Five quantum particles joined as a network of 6 bonds: bounds from springs

Five distinguishable particles of mass 1, except that number 5 has mass 2, move in the one-dimensional continuum at zero total momentum. They are bonded along 13, 14, 15, 23, 24, 25, and H = Σpᵢ²/2mᵢ + Σ_bonds v(r), with ħ = 1. Bound the ground-state energy E for v = ln r and v = r.

Bounds are rounded outwards (lower ones down, upper ones up), and the constants in their formulas in the safe direction. Percentages come from the printed numbers.

If the kinetic energy is at least Σap², with each p conjugate to its bond, then E is at least the sum of the lowest levels e(a) of ap² + v. The naive split divides each particle's 1/2m equally among its bonds. Any springs kr²/2 on the bonds give a split that wastes nothing: if their ground state has ⟨r²⟩ = (1/2)D on a bond, then a = kD²/2 and p = Σₗ⟨rₗ·r⟩pₗ/⟨r²⟩ (optimized Hall–Post). In the tables D, a and e are rounded down in turn, and sums count each bond of a row. For k = 1 the normal modes' z = ω² solve (z − 2)(z − 3)(z² − 6z + 6) = 0, and are 1.27, 2, 3, 4.73, so Σω = ΣD ≈ 6.448.
bonds | naive a | D | a
13, 14, 23, 24 | 1/6 + 1/4 = 5/12 | 1.130624 | 0.639155
15, 25 | 1/6 + 1/8 = 7/24 | 0.962562 | 0.463262

For v = ln r, scaling gives e(a) ≥ −0.529838 + (ln a)/2. The best springs obey k ∝ 1/D, solved by iteration (0.04 s) and rounded.
bond | naive e | e at k = 1 | tuned k | D | a | e
13 (×4) | −0.9676 | −0.7537 | 0.78 | 1.26377 | 0.62287 | −0.7666
15 (×2) | −1.1460 | −0.9146 | 1 | 0.98978 | 0.48983 | −0.8867
Summing over bonds gives E ≥ −6.1624 (naive), −4.8440 (k = 1) and −4.8398 (tuned k). Parabolas α + 4.11 kr²/2 that touch v lie above it, so envelope theory gives Σα + (1/2)Σω ≤ −6.7433 + 2.9613 × √4.11, and E ≤ −0.7398. A Gaussian with variances sD has ⟨H⟩ ≤ 0.74032/s + 3 ln s − 3.3531, so E ≤ −4.5509 at s = 0.247. Write it as exp(−ρ²/4s). Any function of this hyperradius ρ sees at most −0.74032∇² + 6 ln ρ − 6.7008 in 4 dimensions, the operator that reproduces those terms, so E ≤ −4.6609. A sum of 50 Gaussians reaches −4.7394 (7.6 s).
Thus −4.8398 ≤ E ≤ −4.7394. Relative to ⟨T⟩ = 3, the three splits fall short by 47%, 3.5% and 3.3%, and the envelope misses by 133%. Tuning the springs closes 4% of the gap left at k = 1.

For v = r, scaling gives e(a) ≥ 1.01879 a^(1/3). The best springs obey k ∝ 1/√D, solved by iteration (0.03 s) and rounded.
bond | naive e | e at k = 1 | tuned k | D | a | e
13 (×4) | 0.7609 | 0.877580 | 0.91 | 1.179649 | 0.633165 | 0.874829
15 (×2) | 0.6756 | 0.788303 | 1 | 0.972936 | 0.473302 | 0.793957
Summing over bonds gives E ≥ 4.3948 (naive), 5.086926 (k = 1) and 5.087230 (tuned k). Parabolas α + 1.61 kr²/2 that touch v lie above it, so envelope theory gives Σα + (1/2)Σω ≤ 1.9863 + 3.1199 × √1.61, and E ≤ 5.9451. A Gaussian with variances sD has ⟨H⟩ ≤ 0.77998/s + 5.0405 √s, so E ≤ 5.1143 at s = 0.458. Functions of its hyperradius see at most −0.77998∇² + 2.6812 ρ in 4 dimensions, so E ≤ 5.1025. A sum of 50 Gaussians reaches 5.0962 (7.7 s).
Thus 5.087230 ≤ E ≤ 5.0962. Relative to the best upper bound, the three splits fall short by 14%, 0.18% and 0.18%, and the envelope misses by 17%. Tuning the springs closes 3% of the gap left at k = 1.